A one-dimensional complex A₃B₂ with contact forces

The real line holds three bosons A of mass 2 and charge −1 and two bosons B of mass 3 and charge 1. H = Σpᵢ²/2mᵢ + Σgᵢⱼδ(xᵢ − xⱼ) over ten pairs (ħ = 1), with the charges' products g(AA) = 1, g(AB) = −1 and g(BB) = 1. Is A₃B₂ stable, and where is the bottom E of its spectrum?

Decimal bounds are rounded outwards (lower ones down, upper ones up). Percentages come from the printed bounds.

A pair of reduced mass μ has the cusp exp(−κ|x|), with κ = −μg: κ(AA) = −1 × 1 = −1, κ(AB) = 1 × 6/5 = 6/5 and κ(BB) = −1 × 3/2 = −3/2. So AB is bound at −½ × 6/5 × 1 = −3/5.

Hall–Post: the internal kinetic energy is the sum of the pairs' relative ones with weights (mᵢ + mⱼ)/12, and each weight divides that pair's energy. Dropping the AA and BB repulsion leaves E ≥ −6 × (3/5)/(5/12) = −216/25 = −8.6400.

Barta: E is at least the least Hψ/ψ of any positive ψ. The product ψ of the ten cusps cancels every δ, and decays in each gap at the rate a = Σκ of the pairs spanning it. With vᵢ = −∂ᵢ ln ψ/mᵢ, the six orderings up to reflection have
ordering | a | v | Hψ/ψ = −Σ½mv² | probability
AAABB | 2/5, 14/5, 36/5, 21/10 | −1/5, −6/5, −11/5, 17/10, 7/10 | −1/25 − 36/25 − 121/25 − 867/200 − 147/200 = −1139/100 | 0.0001
AABAB | 2/5, 14/5, 1/10, 21/10 | −1/5, −6/5, 9/10, −1, 7/10 | −1/25 − 36/25 − 243/200 − 1 − 147/200 = −443/100 | 0.0091
AABBA | 2/5, 14/5, 1/10, 2/5 | −1/5, −6/5, 9/10, −1/10, 1/5 | −1/25 − 36/25 − 243/200 − 3/200 − 1/25 = −11/4 | 0.0475
ABAAB | 2/5, 1/10, 1/10, 21/10 | −1/5, 1/10, 0, −1, 7/10 | −1/25 − 3/200 − 1 − 147/200 = −179/100 | 0.2536
ABABA | 2/5, 1/10, 1/10, 2/5 | −1/5, 1/10, 0, −1/10, 1/5 | −1/25 − 3/200 − 3/200 − 1/25 = −11/100 | 0.6656
BAAAB | 21/10, 1/10, 1/10, 21/10 | −7/10, 1, 0, −1, 7/10 | −147/200 − 1 − 1 − 147/200 = −347/100 | 0.0241
The least value, in AAABB, proves E ≥ −1139/100 = −11.3900. The probabilities go as 1/Πa, halved for ABABA and BAAAB with no separate mirror image, and averaging with their unrounded values gives E ≤ −0.7831.

The v need not be a gradient. Squaring ∂ᵢ + mᵢvᵢ proves E ≥ −max Σ½mv² whenever the separation speeds of two neighbours, before and after their exchange, add up to at least −2g: −2 for AA, 2 for AB and −2 for BB. The optimum rounds to this, with v reversed and negated in mirror images.
ordering | v | Σ½mv²
AAABB | 0, −0.15, −1.15, 0.86, 0 | 2.4544
AABAB | −0.16, −1.16, 0.01, 0, 0.86 | 2.48075
AABBA | −0.05, −1.05, 0.61, −0.39, 0.75 | 2.4538
ABAAB | −0.87, −0.3, 0.53, −0.47, 0.84 | 2.4521
ABABA | −1.03, −0.34, 0, 0.34, 1.03 | 2.4686
BAAAB | −0.57, 0.86, 0, −0.86, 0.57 | 2.4539
In AABBA, for instance, AA has 2 × (−1) = −2, AB has 1.66 + 0.34 = 2 with ABABA, BB has 2 × (−1) = −2 and BA has 1.14 + 0.86 = 2 with AABAB. Hence E ≥ −2.48075.

For an upper bound, let the rate in a gap depend freely on the two groups that it separates: a = 1.2 for A–A₂B₂, 2.3 for B–A₃B, 3.1 for A₂–AB₂, 1.4 for AB–A₂B and 5.7 for B₂–A₃.
ordering | probability, rounded to sum to 1 | v | Σ½mv² | contacts Σga
AAABB | 0.0304 | −0.6, −0.95, −1.3, 17/15, 23/30 | 5.761 | 1.2 + 3.1 − 5.7 + 2.3 = 0.9
AABAB | 0.1238 | −0.6, −0.95, 17/30, −0.45, 23/30 | 2.828 | 1.2 − 3.1 − 1.4 − 2.3 = −5.6
AABBA | 0.2373 | −0.6, −0.95, 17/30, 1/15, 0.6 | 2.111 | 1.2 − 3.1 + 1.4 − 1.2 = −1.7
ABAAB | 0.2742 | −0.6, −1/15, 0, −0.45, 23/30 | 1.451 | −1.2 − 1.4 + 1.4 − 2.3 = −3.5
ABABA | 0.2628 | −0.6, −1/15, 0, 1/15, 0.6 | 0.7333 | −1.2 − 1.4 − 1.4 − 1.2 = −5.2
BAAAB | 0.0715 | −23/30, 0.45, 0, −0.45, 23/30 | 2.168 | −2.3 + 1.4 + 1.4 − 2.3 = −1.8
The unrounded entries give E ≤ −1.7522, and sums of 3, 8 and 24 such functions, with identical particles told apart and then symmetrized, give −1.8304, −1.8908 and −1.9135 (6.0 s).

Against E ≤ −1.9135, relative gaps are 352% for Hall–Post, 495% for Barta and 29% for the unrounded v, whose bound is −2.4598 (20 ms). Dropping the AA repulsion lowers that to −3.963. Dropping the BB repulsion lowers that to −3.016.

The same bound on the fragments gives thresholds of at least −1.9193 for A + A₂B₂, at least −1.6020 for AB + A₂B, at least −1.2521 for B + A₃B, at least −1.1459 for A₂ + AB₂ and 0 for B₂ + A₃. The upper bound is not below the value for A + A₂B₂, so stability is left open.